Temple's inequality by Wick ordering in three dimensions

(a) A particle in three dimensions has H = −∇² + V with V = x²y²/5 + y⁴/5 + y²z²/10 + z⁴ + 4x² + 2xz + y² (ħ²/2m = 1). E₀ is its lowest energy. Enclose E₀ from the mean and variance of H in a Gaussian.
(b) As in (a), with V = x²y²/5 + y⁴/5 + y²z²/2 + z⁴ + 4x² + 2xz + y².
(c) As in (a), with V = x²y²/5 + y⁴/5 + 2y²z² + z⁴ + 4x² + 2xz + y².

Bounds are rounded outwards (lower ones down, upper ones up), and energy variances are rounded up. Gaps and percentages come from the rounded numbers as printed.

(a) The ground state is unchanged by every reversal of coordinates that keeps V; let E₁ be the next such level. With V₀ = 16x²/9 + 16y²/9 + 16z²/9,
  V − V₀ = (1/5)(y² − 35/18)² + (z² − 41/36)² + x²y²/5 + y²z²/10 + (20/9)(x + 9z/20)² + z²/20 − 887/432
V₀'s first such excited state is the one that grows as x² times its Gaussian, at 4/3 + 4/3 + 4/3 + 8/3 + 8/3 = 28/3, so E₁ ≥ 28/3 − 887/432 > 36/5 = ρ. If E₁ ≥ ρ, then (H − E₀)(H − ρ) ≥ 0, so a state of mean energy η < ρ and variance σ² gives Temple's bounds η − σ²/(ρ − η) ≤ E₀ ≤ η.

If a Gaussian φ² gives x the variance α, the Wick powers :x²: = x² − α, :x³: = x³ − 3αx and :x⁴: = x⁴ − 6αx² + 3α² are orthogonal, with ⟨(:xⁿ:)²⟩ = n!αⁿ. Mixed powers are their products. In them, the constant term of Hφ/φ is η and the rest gives σ².

Take φ = e^(−x² − y²/2 − z²), with variances (1/4, 1/2, 1/4). Then
  Hφ/φ = x²y²/5 + y⁴/5 + y²z²/10 + z⁴ + 2xz − 4z² + 5
    = (1/5):x²y²: + (1/5):y⁴: + (1/10):y²z²: + :z⁴: + (1/10):x²: + 2:xz: + (27/40):y²: − (49/20):z²: + 35/8
  σ² = (1/5)²(1/16) + (1/5)²(3/2) + (1/10)²(1/16) + (3/32) + (1/10)²(1/8) + 2²(1/16) + (27/40)²(1/2) + (49/20)²(1/8) ≤ 1.39
with 54% of that from :z²:. So η = 35/8 and E₀ ≥ 35/8 − 1.39/(36/5 − 35/8) = 17551/4520 > 3.882.

Take φ = e^(−x² − 2y²/3 − 5z²/6), with variances (1/4, 3/8, 3/10). Then
  Hφ/φ = x²y²/5 + y⁴/5 + y²z²/10 + z⁴ + 2xz − 7y²/9 − 25z²/9 + 5
    = (1/5):x²y²: + (1/5):y⁴: + (1/10):y²z²: + :z⁴: + (3/40):x²: + 2:xz: − (223/900):y²: − (677/720):z²: + 1363/320
  σ² = (1/5)²(9/256) + (1/5)²(243/512) + (1/10)²(81/1600) + (243/1250) + (3/40)²(1/8) + 2²(3/40) + (223/900)²(9/32) + (677/720)²(9/50) ≤ 0.693
with 43% of that from :xz:. So η = 1363/320 and E₀ ≥ 1363/320 − 0.693/(36/5 − 1363/320) > 4.023.

So 4.023 ≤ E₀ ≤ 4.260, a gap of 5.7% of the zero-point energy (4.18). Numerically (uncertified) E₀ ≈ 4.1596. On the same scale the lower bounds 3.882 and 4.023 miss it by 6.6% and 3.3%, and the upper bounds 4.375 and 4.260 by 5.2% and 2.4%.

(b) With V₀ = 9x²/4 + 9y²/4 + 9z²/4,
  V − V₀ = (1/5)(y² + 5z²/4 − 25/8)² + (11/16)(z² − 65/66)² + x²y²/5 + (7/4)(x + 4z/7)² + 2z²/21 − 2075/792
V₀'s first such excited state is the one that grows as x² times its Gaussian, at 3/2 + 3/2 + 3/2 + 3 + 3 = 21/2, so E₁ ≥ 21/2 − 2075/792 > 39/5 = ρ.

Take φ = e^(−x² − y²/2 − z²), with variances (1/4, 1/2, 1/4). Then
  Hφ/φ = x²y²/5 + y⁴/5 + y²z²/2 + z⁴ + 2xz − 4z² + 5
    = (1/5):x²y²: + (1/5):y⁴: + (1/2):y²z²: + :z⁴: + (1/10):x²: + 2:xz: + (31/40):y²: − (9/4):z²: + 177/40
  σ² = (1/5)²(1/16) + (1/5)²(3/2) + (1/2)²(1/16) + (3/32) + (1/10)²(1/8) + 2²(1/16) + (31/40)²(1/2) + (9/4)²(1/8) ≤ 1.36
with 47% of that from :z²:. So η = 177/40 and E₀ ≥ 177/40 − 1.36/(39/5 − 177/40) = 21719/5400 > 4.022.

Take φ = e^(−x² − 2y²/3 − 5z²/6), with variances (1/4, 3/8, 3/10). Then
  Hφ/φ = x²y²/5 + y⁴/5 + y²z²/2 + z⁴ + 2xz − 7y²/9 − 25z²/9 + 5
    = (1/5):x²y²: + (1/5):y⁴: + (1/2):y²z²: + :z⁴: + (3/40):x²: + 2:xz: − (23/180):y²: − (569/720):z²: + 6887/1600
  σ² = (1/5)²(9/256) + (1/5)²(243/512) + (1/2)²(81/1600) + (243/1250) + (3/40)²(1/8) + 2²(3/40) + (23/180)²(9/32) + (569/720)²(9/50) ≤ 0.646
with 46% of that from :xz:. So η = 6887/1600 and E₀ ≥ 6887/1600 − 0.646/(39/5 − 6887/1600) > 4.119.

So 4.119 ≤ E₀ ≤ 4.305, a gap of 4.4% of the zero-point energy (4.23). Numerically (uncertified) E₀ ≈ 4.2164. On the same scale the lower bounds 4.022 and 4.119 miss it by 4.6% and 2.3%, and the upper bounds 4.425 and 4.305 by 4.9% and 2.1%.

(c) With V₀ = 9x²/4 + 9y²/4 + 9z²/4,
  V − V₀ = (1/5)(y² + 15z²/8 − 25/8)² + (19/64)(z² − 21/19)² + x²y²/5 + 5y²z²/4 + (7/4)(x + 4z/7)² + 5z²/28 − 44/19
V₀'s first such excited state is the one that grows as x² times its Gaussian, at 3/2 + 3/2 + 3/2 + 3 + 3 = 21/2, so E₁ ≥ 21/2 − 44/19 > 81/10 = ρ.

Take φ = e^(−x² − y² − z²), with variances (1/4, 1/4, 1/4). Then
  Hφ/φ = x²y²/5 + y⁴/5 + 2y²z² + z⁴ + 2xz − 3y² − 4z² + 6
    = (1/5):x²y²: + (1/5):y⁴: + 2:y²z²: + :z⁴: + (1/20):x²: + 2:xz: − (43/20):y²: − 2:z²: + 369/80
  σ² = (1/5)²(1/64) + (1/5)²(3/32) + 2²(1/64) + (3/32) + (1/20)²(1/8) + 2²(1/16) + (43/20)²(1/8) + 2²(1/8) ≤ 1.49
with 39% of that from :y²:. So η = 369/80 and E₀ ≥ 369/80 − 1.49/(81/10 − 369/80) = 18683/4464 > 4.185.

Take φ = e^(−x² − 3y²/4 − 7z²/8), with variances (1/4, 1/3, 2/7). Then
  Hφ/φ = x²y²/5 + y⁴/5 + 2y²z² + z⁴ + 2xz − 5y²/4 − 49z²/16 + 21/4
    = (1/5):x²y²: + (1/5):y⁴: + 2:y²z²: + :z⁴: + (1/15):x²: + 2:xz: − (8/35):y²: − (229/336):z²: + 1755/392
  σ² = (1/5)²(1/36) + (1/5)²(8/27) + 2²(16/441) + (384/2401) + (1/15)²(1/8) + 2²(1/14) + (8/35)²(2/9) + (229/336)²(8/49) ≤ 0.692
with 41% of that from :xz:. So η = 1755/392 and E₀ ≥ 1755/392 − 0.692/(81/10 − 1755/392) > 4.286.

So 4.286 ≤ E₀ ≤ 4.478, a gap of 4.4% of the zero-point energy (4.41). Numerically (uncertified) E₀ ≈ 4.3947. On the same scale the lower bounds 4.185 and 4.286 miss it by 4.8% and 2.5%, and the upper bounds 4.613 and 4.478 by 5.0% and 1.9%.